Relaxation rate of a birth–death process with mate-limited reproduction

A count n = 0, 1, 2, … rises by one at rate b(n) = 8(n + 1)/(n + 2) + n²/(n + 1) (saturable gain + mate-limited reproduction) and falls by one at rate d(n) = 3n (decay). Bound the generator's gap Δ, with no cut-off on n.

Bounds are rounded outwards (lower ones down, upper ones up), and the constant B in Hardy's inequality is rounded up. Percentages come from the printed bounds.

For any observable f, the differences f(n+1) − f(n) decay under a tridiagonal matrix whose row n is −d(n), a(n) = b(n) + d(n+1), −b(n+1). Constants drop out, so its lowest level is Δ. A positive trial vector with successive ratios v(n) gives Chen's Barta-type bound Δ ≥ inf κ(n), κ = a(n) − d(n)/v(n−1) − b(n+1)v(n).
With v = 1, κ = (2n³ + 12n² + 15n + 7)/[(n + 2)(n + 1)(n + 3)], and runs 7/6, 1.5, 101/60, 107/60, 129/70, 79/42, …. Its least value is at n = 0, so Δ ≥ 7/6.

From π(n+1)/π(n) = b(n)/d(n+1), the equilibrium π runs 0.151, 0.201, 0.195, 0.159, 0.115, 0.075, 0.046, 0.027, 0.015, 0.0078, 0.0040, …, with median 2. Hardy's inequality gives Δ ≥ 1/(4B), where B is the largest product of a tail's probability and the resistance Σ1/(πb) between it and the median. From the unrounded π, the largest on each side are 0.1507 × 2.511 for n ≤ 0 and 0.2936 × 1.424 for n ≥ 4. So Δ ≥ 1/(4 × 0.419) ≥ 0.596.

To force κ ≥ x, take p(n) = b(n+1)v(n) from the pivots p(n) = a(n) − x − b(n)d(n)/p(n−1). Long values of b, d and a are shown to five digits, but used unrounded:
n | b | d | a | p at x = 1.69, rounded down | at 1.71, up
0 | 4 | 0 | 7 | 5.31 | 5.29
1 | 35/6 | 3 | 71/6 | 6.847 | 6.816
2 | 22/3 | 6 | 49/3 | 8.217 | 8.168
3 | 8.65 | 9 | 20.65 | 9.485 | 9.409
4 | 148/15 | 12 | 373/15 | 10.69 | 10.58
5 | 463/42 | 15 | 1219/42 | 11.86 | 11.69
6 | 85/7 | 18 | 232/7 | 13.02 | 12.74
7 | 953/72 | 21 | 2681/72 | 14.19 | 13.71
8 | 644/45 | 24 | 1859/45 | 15.41 | 14.55
9 | 1691/110 | 27 | 4991/110 | – | 15.14
10 | 542/33 | 30 | 1631/33 | – | 15.17
11 | 2725/156 | 33 | 8341/156 | – | 13.76
12 | 1684/91 | 36 | 5233/91 | – | 7.38
13 | 4103/210 | 39 | 61.538 | – | −43.42
As p(8) ≥ b(9), continue with v = 1. Then κ(9 + j) − 1.69 ≥ (31j³ + 1023j² + 10522j + 34120)/[100(j + 11)(j + 10)(j + 12)] ≥ 0, so Δ ≥ 1.69. The pivot −43.42 shows that a finite block has a level at or below 1.71, so Δ ≤ 1.71.

The same two tests, with x optimized:
pivots kept | tail v | Δ ≥ | Δ ≤ | width over the best upper bound | seconds
3 | 1 | 1.51 | 3.47 | 115% | 0.1
7 | 1 | 1.678 | 2.01 | 20% | 0.1
10 | 1 | 1.6954 | 1.768 | 4.3% | 0.1
13 | 1 | 1.69819 | 1.711 | 0.75% | 0.1
16 | 1 | 1.69852 | 1.7003 | 0.10% | 0.2
20 | 1 | 1.69856 | 1.69866 | 0.0059% | 0.1
23 | 1 | 1.69856 | 1.69858 | 0.0012% | 0.1

So 1.69856 ≤ Δ ≤ 1.69858, a width of 0.0012% of the upper bound. Hardy reaches 35% of that bound, and v = 1 reaches 69%. The test function n has ⟨b⟩/Var n ≈ 7.93/4.64, about 1.01 times that bound (uncertified).